20 bosons with Coulomb and harmonic forces in 3D

In the 3D continuum (ħ = 1), 20 bosons have H = Σ pᵢ²/2 + Σ (−1/rᵢⱼ + 2rᵢⱼ²), with 190 pairs. Bound the lowest energy E at zero total momentum.

Final and intermediate bounds are rounded outwards (lower ones down, upper ones up), with their coefficients rounded in the safe direction. Gaps come from the printed numbers.

1. Hall and Post's identity. At zero total momentum Σ pᵢ² = Σ (pᵢ − pⱼ)²/20, so H is 1/10 of a sum over pairs of h = −∇² − 10/r + 20r².

2. A Coulomb envelope. Positive powers of r are convex in 1/r, so they lie above their tangents, and −∇² − g/r ≥ −g²/(2ℓ + 2)² at angular momentum ℓ.
Touching at r = 0.2, h ≥ −∇² + 2.4 − 10.32/r ≥ 2.4 − 10.32²/4 ≥ −24.23.
So E ≥ 19(−24.23) ≥ −460.4.

3. Local energies. If φu > 0 and Q = r(h − ε)(φu)/φ ≥ 0, then h ≥ ε at that angular momentum, by Barta's inequality. The polynomial u is the series solution of Q = 0, cut off and rounded down.
ε = −27, φ = exp(−5.3r − 1.1r²): Q = −ru″ − (2 − 10.6r − 4.4r²)u′ + (0.6 + 5.51r − 23.32r² + 15.16r³)u.
Then u = 1 + 0.3r gives Q ≥ 8.87r − 20.4r² + 8.16r³ + 4.54r⁴ ≥ r(r − 0.764)²(15.09 + 4.54r), term by term.
ε = −23.2, φ = exp(−5.6r − 1.1r²): Q = −ru″ − (2 − 11.2r − 4.4r²)u′ + (1.2 − 1.56r − 24.64r² + 15.16r³)u.
Then u = 1 + 0.6r + 0.98r² gives Q ≥ 0.192r² + 7.47r³ − 15.1r⁴ + 14.8r⁵ ≥ 0, as 15.1² ≤ 4·7.47·14.8.
ε = −22.93, φ = exp(−5.9r − 1.1r²): Q = −ru″ − (2 − 11.8r − 4.4r²)u′ + (1.8 − 5.28r − 25.96r² + 15.16r³)u.
Then u = 1 + 0.9r + 1.16r² + 0.226r³ gives Q ≥ 4.286r³ − 14.68r⁴ + 11.71r⁵ + 3.426r⁶ ≥ r³(r − 0.52)²(15.2 + 3.426r), term by term.
The first polynomial gives E ≥ 19(−27) = −513, and the last E ≥ 19(−22.93) ≥ −435.7.

4. A trial state. With all 20 in exp(−r²/2), the relative motion has the oscillator energy 57/2, half of it kinetic, and Σ⟨1/rᵢⱼ⟩ = 190·√(2/π) ≥ 151.59 and Σ⟨rᵢⱼ²⟩ = 190·3 = 570.

5. The upper bound. Stretching that state by t gives ⟨H⟩ ≤ 57/(4t²) − 151.59/t + 1140t². At t = 0.174, E ≤ −366.0.

Result: −435.7 ≤ E ≤ −366.0. Relative to the trial state's kinetic energy, (57/4)/0.174² ≈ 471, the gaps are 20.0% (Coulomb envelope), 31.2% (first polynomial) and 14.8% (last polynomial). The pair's numerical solution, which guided each ε, would give −434.6 (uncertified).

Second case. 20 bosons have H = Σ pᵢ²/2 + Σ (−1/rᵢⱼ + 8rᵢⱼ²), with 190 pairs.

1. Hall and Post's identity. At zero total momentum Σ pᵢ² = Σ (pᵢ − pⱼ)²/20, so H is 1/10 of a sum over pairs of h = −∇² − 10/r + 80r².

2. A Coulomb envelope.
Touching at r = 0.2, h ≥ −∇² + 9.6 − 11.28/r ≥ 9.6 − 11.28²/4 ≥ −22.21.
So E ≥ 19(−22.21) ≥ −422.0.

3. Local energies.
ε = −20.4, φ = exp(−5.3r − 2.2r²): Q = −ru″ − (2 − 10.6r − 8.8r²)u′ + (0.6 + 5.51r − 46.64r² + 60.64r³)u.
Then u = 1 + 0.3r gives Q ≥ 8.87r − 42.4r² + 46.6r³ + 18.1r⁴ ≥ r(r − 0.38)²(60.3 + 18.1r), term by term.
ε = −18.3, φ = exp(−6.7r − 2.2r²): Q = −ru″ − (2 − 13.4r − 8.8r²)u′ + (3.4 − 13.39r − 58.96r² + 60.64r³)u.
Then u = 1 + 1.7r + 2.52r² gives Q ≥ 0.05r + 9.341r² − 28.99r³ − 45.50r⁴ + 152.8r⁵ ≥ r²(r − 0.37)²(67.5 + 152.8r), term by term.
ε = −18.09, φ = exp(−7.1r − 2.2r²): Q = −ru″ − (2 − 14.2r − 8.8r²)u′ + (4.2 − 19.12r − 62.48r² + 60.64r³)u.
Then u = 1 + 2.1r + 3.25r² + 1.81r³ gives Q ≥ 0.02r + 0.078r² + 9.2r³ − 62.54r⁴ + 83.99r⁵ + 109.7r⁶ ≥ r³(r − 0.250)²(138.8 + 109.7r), term by term.
The first polynomial gives E ≥ 19(−20.4) = −387.6, and the last E ≥ 19(−18.09) ≥ −343.8.

4. A trial state. As in the last case.

5. The upper bound. Stretching that state by t gives ⟨H⟩ ≤ 57/(4t²) − 151.59/t + 4560t². At t = 0.154, E ≤ −275.3.

Result: −343.8 ≤ E ≤ −275.3. Relative to the trial state's kinetic energy, (57/4)/0.154² ≈ 601, the gaps are 24.4% (Coulomb envelope), 18.7% (first polynomial) and 11.4% (last polynomial). The pair's numerical solution would give −340.1 (uncertified).